Density-matrix conditions for a C₉H₉ anion with one pentagon in the Hubbard model

The neutral parent is C₉H₉, with the SMILES [CH2]C=CC=C1C=CC=C1. Its nine carbons, numbered in that order, have one π orbital each, and the nine bonds are 1–2–…–9 and 5–9. The Hamiltonian is H = −t Σ hᵢⱼ + U Σ nᵢ↑nᵢ↓, where hᵢⱼ = Σσ (c†ᵢσ cⱼσ + h.c.) hops along a bond. Here t = 1 and U = 3, so energies are in units of t.

We bound E₀, the lowest energy of this finite lattice model with 10 π electrons and any spin, by minimizing ⟨H⟩ under conditions that every two-electron density matrix obeys. The dual solutions are verified in interval arithmetic.

Bounds are rounded outwards (lower ones down, upper ones up). Gaps, gains and their percentages come from the printed numbers.

The Hückel levels are −2.170, −1.618, −1, −0.618, −0.311, 0.618, 1.481, 1.618 and 2, so 10 free electrons close a shell below a gap of 0.929. The best determinant found, which breaks spin symmetry with |n↑ − n↓| up to 0.77, gives E₀ ≤ −3.334 and a Lanczos vector of spin 0 over 15,876 determinants gives E₀ ≤ −4.434, a correlation energy of 1.100.

Averaged over spin rotations and the symmetry (6↔9, 7↔8), the one- and two-electron density matrices have 990 distinct entries, which fix ⟨H⟩ and are tied by ⟨Σnᵢ⟩ = 10 and ⟨c†c(Σnᵢ − 10)⟩ = 0. Condition D asks for ⟨A†A⟩ ≥ 0 for every combination A of products cc, which gives blocks of 45 singlet and 36 triplet pairs. Alone, it lets all 45 electron pairs take the ground state of two electrons with the one-body terms divided by 9. That energy is at least −0.4301 for a singlet and −0.4210 for a triplet, so E₀ ≥ 45×(−0.4301) = −19.3545. This puts 8.32 electrons in one orbital.

Q does the same for c†c†, and G for c†c less a constant, with 81 charge and 81 spin operators. T1 and T2 ask for ⟨A†A + AA†⟩ ≥ 0 with A made of ccc or of c†cc, in which three-electron terms cancel. Here their terms lie on at most two atoms or on one of the 10 connected triples. Symmetry splits the blocks further.

conditions | largest block | seconds | E₀ ≥ | gap/correlation energy
DQ | 31 | 0.9 | −6.162 | 157%
DG | 53 | 2.5 | −4.876 | 40%
DQG | 53 | 3.1 | −4.667 | 21%
DQG + T1 | 59 | 3.9 | −4.579 | 13%
DQG + T2 terms within a bond | 53 | 3.1 | −4.667 | 21%
DQG + T2 terms on any two atoms | 145 | 5.7 | −4.577 | 13%
DQG + T1 + T2 | 184 | 9.2 | −4.504 | 6.4%

The optima found violate the missing conditions by these lowest eigenvalues, for A with a unit vector of coefficients over distinct products of spin orbitals.

optimum | Q (singlet, triplet) | G (charge, spin) | T1 (spin ½, 3/2) | T2 (spin ½, 3/2)
D | −3.7, −3.7 | −11, −33 | −3.0, −2.1 | −17, −16
DQ | imposed | −0.35, −0.37 | −0.11, −0.050 | −0.41, −0.36
DG | −0.10, −0.026 | imposed | −0.034, −0.0025 | −0.063, −0.025
DQG | imposed | imposed | −0.017, −0.014 | −0.026, −0.016
DQG + T1 | imposed | imposed | imposed | −0.015, −0.015

A most violated T2 operator at the DQG optimum has 1%, 87% and 12% of its weight on one, two and three atoms. Of the 0.163 that T1 and T2 gain together, T1 alone brings 54% and T2 within bonds 0%. Taking one block out of DQG lowers its unrounded bound by 0.275 for G's spin block, 0.144 for Q's singlets, 0.102 for G's charge block, 0.078 for D's singlets and 0.016 for Q's triplets, and by under 0.001 for D's triplets. Some of the uncertified optimal moments compare with the symmetry-averaged trial state's as follows.

moment | DQ | DQG | all five | trial state
⟨n₁⟩ | 1.073 | 1.058 | 1.041 | 1.028
⟨n₂⟩ | 1.058 | 1.050 | 1.030 | 1.020
⟨n₃⟩ | 1.093 | 1.090 | 1.076 | 1.066
⟨n₄⟩ | 1.061 | 1.063 | 1.048 | 1.039
⟨n₅⟩ | 1.140 | 1.144 | 1.166 | 1.177
⟨n₁↑n₁↓⟩ | 0.119 | 0.128 | 0.126 | 0.119
⟨n₂↑n₂↓⟩ | 0.116 | 0.156 | 0.150 | 0.144
⟨n₃↑n₃↓⟩ | 0.135 | 0.178 | 0.181 | 0.177
⟨n₄↑n₄↓⟩ | 0.118 | 0.161 | 0.161 | 0.161
⟨n₅↑n₅↓⟩ | 0.172 | 0.233 | 0.268 | 0.282
⟨h₁₂⟩ | 1.543 | 1.367 | 1.421 | 1.454
⟨h₂₃⟩ | 0.853 | 0.924 | 0.869 | 0.825
⟨h₃₄⟩ | 1.368 | 1.255 | 1.325 | 1.371
⟨h₄₅⟩ | 0.873 | 0.884 | 0.864 | 0.826
⟨h₅₆⟩ | 0.996 | 1.014 | 1.047 | 1.059
⟨S₁·S₂⟩ | −0.866 | −0.453 | −0.462 | −0.483
⟨S₂·S₃⟩ | −0.300 | −0.202 | −0.166 | −0.147
⟨S₃·S₄⟩ | −0.695 | −0.347 | −0.373 | −0.393
⟨S₄·S₅⟩ | −0.302 | −0.163 | −0.131 | −0.110
natural occupation 4 | 1.899 | 1.852 | 1.884 | 1.886
natural occupation 5 | 1.899 | 1.750 | 1.770 | 1.775
natural occupation 6 | 0.192 | 0.365 | 0.286 | 0.235
natural occupation 7 | 0.101 | 0.135 | 0.124 | 0.128

As U varies, the first three rungs give these lower bounds.

U | best determinant | trial spin | E₀ ≤ | DQ | DG | DQG | last gap/correlation energy
−4 | −23.909 | 0 | −25.240 | −116.928 | −25.652 | −25.538 | 22%
1 | −8.644 | 0 | −8.804 | −9.244 | −8.849 | −8.828 | 15%
2 | −5.861 | 0 | −6.480 | −7.590 | −6.673 | −6.582 | 16%
4 | −1.169 | 0 | −2.618 | −4.861 | −3.382 | −3.014 | 27%
8 | 4.736 | 0 | 3.220 | −0.227 | 0.942 | 2.271 | 63%
16 | 13.499 | 0 | 12.462 | 8.208 | 6.925 | 10.995 | 141%